Choosing moments to bound the energy of an eight-site piece of the triangular lattice in the Hubbard model

The sites, with one orbital each, lie on a triangular grid:

 1   2   3
   4       5
 6   7   8

The 10 nearest-neighbour bonds are 1–2–3, 6–7–8, 1–4, 2–4, 3–5, 4–6, 4–7 and 5–8. The Hamiltonian is H = −t Σ hᵢⱼ + U Σ nᵢ↑nᵢ↓, where hᵢⱼ = Σσ (c†ᵢσ cⱼσ + h.c.) hops along a bond. Here t = −1 and U = 2, so energies are in units of |t|.

E₀ is the lowest energy of this finite lattice model with six electrons. Which of 11 families of constraints raise a lower bound on it most?

Bounds are rounded outwards (lower ones down, upper ones up). Unless stated otherwise, gaps and percentages come from the printed numbers.

The one-electron levels are −2, −1.414 (twice), −0.732, 0, 1.414 (twice) and 2.732, so six free electrons close a shell below a gap of 0.682, at a total of −9.66. With the interaction, the best determinant found, which breaks spin symmetry with |n↑ − n↓| up to 0.29, gives E₀ ≤ −7.3094, and a Lanczos vector of spin 0 over 3136 determinants gives E₀ ≤ −7.7617. Their difference, 0.4523, serves as the correlation energy.

A ground state makes the matrix ⟨A†B⟩ positive semidefinite for A, B in any list of operators, and has ⟨A†(Σnᵢ − 6)⟩ = 0, so the least ⟨H⟩ under these conditions is a lower bound. The first list has 1, cᵢσ, nᵢ, nᵢ↑nᵢ↓, cᵢ↑cᵢ↓, the spins Sᵢ and their adjoints. Averaging over spin rotations and the symmetry (1↔6, 2↔7, 3↔8) leaves 119 unknown moments, and the bound is −9.6042. No state has the optimal moments found. They make site 4 empty, single and double with probabilities p₀ = 0.000, p₁ = 1.000 and p₂ = 0.000, for which Cauchy–Schwarz limits √(⟨h₁₄⟩² + ⟨h₂₄⟩² + ⟨h₄₆⟩² + ⟨h₄₇⟩²) to √(8p₁)(√p₀ + √p₂) = 0.00, yet they have √(1.277² + 0.547² + 1.277² + 0.547²) = 1.96.

At site 2 the equations of motion are
  [c₂↑, H] = c₁↑ + c₃↑ + c₄↑ + 2n₂↓c₂↑,
  [n₂↓c₂↑, H] = 2n₂↓c₂↑ + (n₂↓c₁↑ − S⁻₂c₁↓ + c†₁↓c₂↑c₂↓) + (n₂↓c₃↑ − S⁻₂c₃↓ + c†₃↓c₂↑c₂↓) + (n₂↓c₄↑ − S⁻₂c₄↓ + c†₄↓c₂↑c₂↓).
They suggest some of these 11 candidates, each taken together with adjoints, spin-rotated images and i ↔ j:
- Hubbard operators: nᵢ↓cᵢ↑ on the 8 sites
- bond hops: c†ᵢσ cⱼσ′ on the 10 bonds
- bond pairs: cᵢσ cⱼσ′ on the 10 bonds
- spin-dressed electrons: Sᶻᵢcⱼ↑ + S⁻ᵢcⱼ↓ on the 10 bonds
- charge-dressed electrons: nᵢcⱼ↑ on the 10 bonds
- pair-dressed holes: c†ⱼ↓cᵢ↑cᵢ↓ on the 10 bonds
- spin-3/2 operators: S⁺ᵢcⱼ↓ on the 10 bonds
- assisted hops: Σσ (nᵢ,−σ − ½)c†ᵢσ cⱼσ on the 10 bonds
- distant spin dressings: Sᶻᵢcₖ↑ + S⁻ᵢcₖ↓ on the 11 pairs i, k two bonds apart
- two-site density matrices: ρ ⪰ 0 on the 10 bonds
- three-site density matrices: ρ ⪰ 0 on the 13 connected triples

Each round tries every candidate left. The table gives the share of the remaining gap that it closes, and the best is kept. A row ends when its family is kept. We stop after six rounds. Figures for sets whose bounds aren't printed use unrounded values.

candidate | round 1 | round 2 | round 3 | round 4 | round 5 | round 6
Hubbard operators | 73% | 36% | 31%
bond hops | 75% | 39%
bond pairs | 18% | 22% | 6% | 5% | 3% | 2%
spin-dressed electrons | 0% | 35% | 26% | 43%
charge-dressed electrons | 18% | 18% | 8% | 12% | 11% | 17%
pair-dressed holes | 41% | 23% | 14% | 13% | 27% | 32%
spin-3/2 operators | 0% | 8% | 1% | 0.3% | 0% | 0.3%
assisted hops | 31% | 18% | 17% | 18% | 16% | 16%
distant spin dressings | 0% | 7% | 5% | 19% | 29%
two-site density matrices | 30% | 0% | 0% | 0% | 0% | 0%
three-site density matrices | 78%

round | added | moments | largest block | seconds for the kept set | E₀ ≥ | gap/correlation energy
1 | three-site density matrices | 618 | 10 | 0.6 | −8.1606 | 88%
2 | bond hops | 726 | 20 | 0.7 | −8.0066 | 54%
3 | Hubbard operators | 738 | 20 | 0.5 | −7.9311 | 37%
4 | spin-dressed electrons | 860 | 20 | 1.2 | −7.8587 | 21%
5 | distant spin dressings | 1195 | 31 | 1.7 | −7.8307 | 15%
6 | pair-dressed holes | 1538 | 41 | 3.7 | −7.8084 | 10%

The spin-dressed electrons work together with the three-site density matrices: they raise the bound by under 0.001 in round 1, but by 0.138 in round 2. Once the three-site density matrices are in, the gain from bond hops falls from 1.374 to 0.1540. Leaving one family out of the final set multiplies its gap by 1.40 (three-site density matrices), 1.10 (bond hops), 2.1 (Hubbard operators), 2.5 (spin-dressed electrons), 1.52 (distant spin dressings) and 1.48 (pair-dressed holes).

Here are some uncertified moments of the optima found, beside the symmetry-averaged trial state's.

moment | round 1 | round 2 | round 6 | trial state
⟨n₁⟩ | 0.701 | 0.712 | 0.735 | 0.737
⟨n₂⟩ | 0.816 | 0.792 | 0.772 | 0.771
⟨n₃⟩ | 0.722 | 0.708 | 0.691 | 0.693
⟨n₄⟩ | 0.911 | 0.961 | 1.017 | 1.030
⟨n₅⟩ | 0.610 | 0.615 | 0.585 | 0.566
⟨n₁↑n₁↓⟩ | 0.034 | 0.039 | 0.059 | 0.067
⟨n₂↑n₂↓⟩ | 0.077 | 0.083 | 0.084 | 0.090
⟨n₃↑n₃↓⟩ | 0.058 | 0.062 | 0.067 | 0.070
⟨n₄↑n₄↓⟩ | 0.135 | 0.171 | 0.206 | 0.218
⟨n₅↑n₅↓⟩ | 0.032 | 0.038 | 0.044 | 0.045
⟨h₁₂⟩ | −0.676 | −0.611 | −0.612 | −0.610
⟨h₁₄⟩ | −0.923 | −1.007 | −1.147 | −1.187
⟨h₂₃⟩ | −1.275 | −1.254 | −1.245 | −1.269
⟨h₂₄⟩ | −0.709 | −0.716 | −0.612 | −0.587
⟨h₃₅⟩ | −1.003 | −0.993 | −0.958 | −0.945
⟨S₁·S₂⟩ | −0.023 | 0.002 | −0.012 | −0.012
⟨S₁·S₄⟩ | −0.081 | −0.132 | −0.193 | −0.200
⟨S₂·S₃⟩ | −0.264 | −0.251 | −0.226 | −0.233
⟨S₂·S₄⟩ | −0.028 | −0.032 | −0.035 | −0.033

The mean occupations per one-electron orbital, each rounded on its own, are:

level | round 1 | round 2 | round 6 | trial state
−2.000 | 1.978 | 1.987 | 1.936 | 1.937
−1.414 | 1.837 | 1.833 | 1.863 | 1.895
−0.732 | 0.246 | 0.196 | 0.195 | 0.137
0.000 | 0.001 | 0.058 | 0.069 | 0.062
1.414 | 0.045 | 0.044 | 0.025 | 0.026
2.732 | 0.011 | 0.006 | 0.024 | 0.023

With the multipliers checked in interval arithmetic, the families kept give −7.8084 ≤ E₀ ≤ −7.7617. For other values of U, here is the bracket with the first list and Hubbard operators, and the share of it that one more family closes.

U | −8 | −2 | 1 | 4 | 8 | 16
E₀ ≤ | −26.739 | −12.625 | −8.587 | −6.668 | −5.655 | −5.002
E₀ ≥ | −27.554 | −13.017 | −8.753 | −7.752 | −7.426 | −7.216
bond hops | 7% | 15% | 18% | 27% | 28% | 26%
bond pairs | 0% | 0% | 0% | 0% | 0% | 0%
spin-dressed electrons | 22% | 37% | 69% | 63% | 65% | 65%
charge-dressed electrons | 56% | 51% | 35% | 30% | 39% | 45%
pair-dressed holes | 24% | 17% | 14% | 5% | 4% | 1%
spin-3/2 operators | 0% | 0% | 0% | 0% | 0% | 0%
assisted hops | 8% | 0% | 1% | 18% | 39% | 56%
distant spin dressings | 2% | 9% | 29% | 16% | 15% | 9%
two-site density matrices | 6% | 1% | 1% | 16% | 34% | 49%
three-site density matrices | 41% | 30% | 40% | 50% | 58% | 66%